A conformal image of the disc, of degree 7

The region is the image of |z| < 1 under f = z + z²/4 + z³/6 + z⁴/8 + z⁵/20 + z⁶/24 + z⁷/28. Bound the lowest eigenvalue λ of the continuum −∇² with a hard wall.

Bounds are rounded outwards (lower ones down, upper ones up). Gaps and percentages come from the printed bounds.

Here f′ = 1 + z/2 + z²/2 + z³/2 + z⁴/4 + z⁵/4 + z⁶/4. As (1 − z)f′ = 1 − z/2 − z⁴/4 − z⁷/4 has a positive real part, f is close-to-convex and so one-to-one (Kaplan). Pulled back to the disc, with z = r exp(iθ), the problem is −∇²ψ = λ|f′|²ψ. The area is π(1 + 1/8 + 1/12 + 1/16 + 1/80 + 1/96 + 1/112) ≤ 1.30268π, so with j = 2.4048255…, Faber–Krahn gives λ ≥ j²/1.30268 ≥ 4.439. The trial state 1 − r² gives λ ≤ 1/(1/6 + 1/96 + 1/240 + 1/480 + 1/3360 + 1/5376 + 1/8064) ≤ 5.437. The torsion function solves −∇²w₁ = |f′|² term by term:

source | term of w₁ | ∫source×w₁/π
1 | (1 − r²)/4 | 371/2560
r²/4 | (1 − r⁴)/64 | 0.0123671
r⁴/4 | (1 − r⁶)/144 | 0.0062798
r⁶/4 | (1 − r⁸)/256 | 0.0038093
r⁸/16 | (1 − r¹⁰)/1600 | 0.0006401
r¹⁰/16 | (1 − r¹²)/2304 | 0.0004601
r¹²/16 | (1 − r¹⁴)/3136 | 0.0003468
r × cos θ | (r − r³)/8 × cos θ | 79/5120
r³/2 × cos θ | (r − r⁵)/48 × cos θ | 0.0039770
r⁵/2 × cos θ | (r − r⁷)/96 × cos θ | 0.0024373
r⁷/4 × cos θ | (r − r⁹)/320 × cos θ | 0.0008252
r⁹/8 × cos θ | (r − r¹¹)/960 × cos θ | 0.0002983
r¹¹/8 × cos θ | (r − r¹³)/1344 × cos θ | 0.0002258
r² × cos 2θ | (r² − r⁴)/12 × cos 2θ | 0.0052021
r⁴/2 × cos 2θ | (r² − r⁶)/64 × cos 2θ | 0.0015912
r⁶/4 × cos 2θ | (r² − r⁸)/240 × cos 2θ | 0.0005380
r⁸/4 × cos 2θ | (r² − r¹⁰)/384 × cos 2θ | 0.0003885
r¹⁰/8 × cos 2θ | (r² − r¹²)/1120 × cos 2θ | 0.0001469
r³ × cos 3θ | (r³ − r⁵)/16 × cos 3θ | 11/5120
r⁵/4 × cos 3θ | (r³ − r⁷)/160 × cos 3θ | 0.0003624
r⁷/4 × cos 3θ | (r³ − r⁹)/288 × cos 3θ | 0.0002613
r⁹/4 × cos 3θ | (r³ − r¹¹)/448 × cos 3θ | 0.0001974
r⁴/2 × cos 4θ | (r⁴ − r⁶)/40 × cos 4θ | 0.0003385
r⁶/4 × cos 4θ | (r⁴ − r⁸)/192 × cos 4θ | 0.0001222
r⁸/4 × cos 4θ | (r⁴ − r¹⁰)/336 × cos 4θ | 0.0000924
r⁵/2 × cos 5θ | (r⁵ − r⁷)/48 × cos 5θ | 0.0001705
r⁷/4 × cos 5θ | (r⁵ − r⁹)/224 × cos 5θ | 0.0000642
r⁶/2 × cos 6θ | (r⁶ − r⁸)/56 × cos 6θ | 0.0000797

The last column adds up to m₁ ≤ 0.20373. The disc with the same torsional rigidity πm₁ has a lower level (Kohler-Jobin), so λ ≥ j²/√(8m₁) ≥ 4.5299. Iterate −∇²wₙ₊₁ = |f′|²wₙ exactly, with mₙ = ∫|f′|²wₙ/π and m₀ = area/π. Then wₙ has the energy m₂ₙ₋₁/m₂ₙ, an upper bound, and the variance m₂ₙ₋₂/m₂ₙ − (m₂ₙ₋₁/m₂ₙ)². From below, Payne–Rayner's (∫ψ)² ≥ (4π/λ)∫ψ² gives λ²ⁿ⁺¹ ≥ 4/m₂ₙ, and Temple can use λ₂ ≥ 8.87, twice Faber–Krahn's bound (Krahn–Szegő).

n | m₂ₙ₋₁ | m₂ₙ | variance | Payne–Rayner | Temple | upper | Temple's gap/upper | time so far
1 | 0.2037222 | 0.04257393 | 7.70 | 4.5460 | 2.900 | 4.786 | 39% | 5 ms
2 | 0.009186823 | 0.001993298 | 0.117 | 4.5761 | 4.581 | 4.609 | 0.61% | 30 ms
3 | 0.0004329616 | 9.406458×10⁻⁵ | 0.0049 | 4.5838 | 4.6016 | 4.60282 | 0.027% | 0.1 s

The best mixtures of the first two, three and four iterates put λ in [4.590, 4.604], [4.602438, 4.602519] and [4.602507, 4.602509]. Against the last upper bound, Faber–Krahn is 3.6% too low, and Kohler-Jobin 1.6%.